Three different atoms in a one-dimensional trap

Atoms A, B and C of masses 4, 1 and 2 move on a continuous line, each in a harmonic trap with ħ = ω = 1. Pairs repel by gδ(x − x′), with g(AB) = 3, g(AC) = 1 and g(BC) = 3. E is the third level of even parity of the internal motion, without the centre of mass's ½.

Bounds are rounded outwards (lower ones down, upper ones up). Gaps come from the printed numbers.

In mass-scaled coordinates this is a plane oscillator, where a pair of reduced mass μ makes a δ line of strength γ = g√μ: 3√(4/5) = 2.6833 for AB, 1√(4/3) = 1.1547 for AC and 3√(2/3) = 2.4495 for BC. Each ordering fills a wedge of angle φ, with cos²φ = (4/5) × (4/3)/4² = 1/15 (75.037°) for BAC, cos²φ = (4/5) × (2/3)/1² = 8/15 (43.089°) for ABC and cos²φ = (4/3) × (2/3)/2² = 2/9 (61.874°) for ACB. Free levels are 1, 3, 3, 3, 5, 5, 5, 5, …, and hard cores on all three pairs give 1 + 180°/43.089° in ABC, so 3 ≤ E ≤ 5.178.

In the free states with (2, 0), (1, 1) and (0, 2) quanta along and across AB, √π V = 2.6833 × [[1, 0, 0], [0, 0, 0], [0, 0, 1/2]] + 1.1547 × [[11/25, −0.1411, 7/75], [−0.1411, 14/75, 0.3175], [7/75, 0.3175, 131/150]] + 2.4495 × [[59/150, −0.2117, 28/75], [−0.2117, 56/75, −0.1411], [28/75, −0.1411, 9/25]] ≈ [[4.155, −0.681, 1.022], [−0.681, 2.045, 0.021], [1.022, 0.021, 3.232]], with eigenvalues 1.758, 2.747 and 4.926, so first order estimates 3 + 2.747/√π = 4.550.

Weinstein weakens each line by letting it act on only n Hermite modes. With G their free resolvent, each negative eigenvalue of 1/γ + G(ε) is a level lifted above ε. Take ε = 3.25 and the mode exp(−x²/2), which leaves 2.75 for the motion across. On one line G = Γ(−1.125)/2Γ(−0.625) = −1.0215. Between lines √π G = Σⱼ C(2j, j) 4⁻ʲ cos²ʲφ/(2j + 1 − ε):
AB and AC: −1/2.25 − (1/30)/0.25 + (1/600)/1.75 + (1/10800)/3.75 + 5.40×10⁻⁶/5.75 + …, so the whole series gives G = −0.3254
AB and BC: −1/2.25 − (4/15)/0.25 + (8/75)/1.75 + (32/675)/3.75 + (224/10125)/5.75 + …, so G = −0.8076
AC and BC: −1/2.25 − (1/9)/0.25 + (1/54)/1.75 + (5/1458)/3.75 + 0.000667/5.75 + …, so G = −0.4949.
On AB, AC and BC, 1/γ + G = [[0.3727 − 1.0215, −0.3254, −0.8076], [−0.3254, 0.8660 − 1.0215, −0.4949], [−0.8076, −0.4949, 0.4082 − 1.0215]], with eigenvalues −1.66, −0.0078 and 0.253. Of four free levels under 3.25, two can stay, so E ≥ 3.25. At 3.3, [[−0.451, −0.307, −0.701], [−0.307, 0.043, −0.448], [−0.701, −0.448, −0.415]] lifts one of four, too few.

Rayleigh–Ritz with polynomials in each wedge's polar coordinates gives upper bounds. Gaps are relative to the shift from 3, about 1.14.
n | trial functions | lower | upper | gap | time
1 | hard cores | 3.25 | 5.18 | 169% | 0.10 s
2 | 19 | 4.09 | 4.23 | 12% | 0.12 s
4 | 61 | 4.1369 | 4.1382 | 0.11% | 0.17 s
8 | 127 | 4.13789 | 4.13817 | 0.025% | 0.24 s
16 | 271 | 4.138082 | 4.138162 | 0.0070% | 0.48 s
32 | 433 | 4.138136 | 4.138162 | 0.0023% | 1.1 s
So 4.138136 ≤ E ≤ 4.138162. Eight modes give 3.636 without AB (whose trial ⟨V⟩ is 0.333), 3.869 without AC (whose trial ⟨V⟩ is 0.121) and 3.832 without BC (whose trial ⟨V⟩ is 0.246).

The same methods enclose the other low levels of this symmetry.
level | free | bounds (lower at n = 8) | all cores hard
lowest | 1 | [2.5161, 2.5175] | 1 + 180°/75.037° ≈ 3.399 in BAC
second | 3 | [3.434525, 3.434546] | 1 + 180°/61.874° ≈ 3.909 in ACB
fourth | 3 | [4.3912, 4.3949] | 3 + 180°/75.037° ≈ 5.399 in BAC
fifth | 5 | [5.226326, 5.226342] | 1 + 360°/75.037° ≈ 5.798 in BAC
sixth | 5 | [5.402718, 5.402778] | 3 + 180°/61.874° ≈ 5.909 in ACB

Scaling all couplings:
g(AB), g(AC), g(BC) | lower at n = 16 | upper
0.3, 0.1, 0.3 | 3.1522439 | 3.1522454
1.5, 0.5, 1.5 | 3.684425 | 3.684479
6, 2, 6 | 4.585640 | 4.585676
30, 10, 30 | 5.0592756 | 5.0592763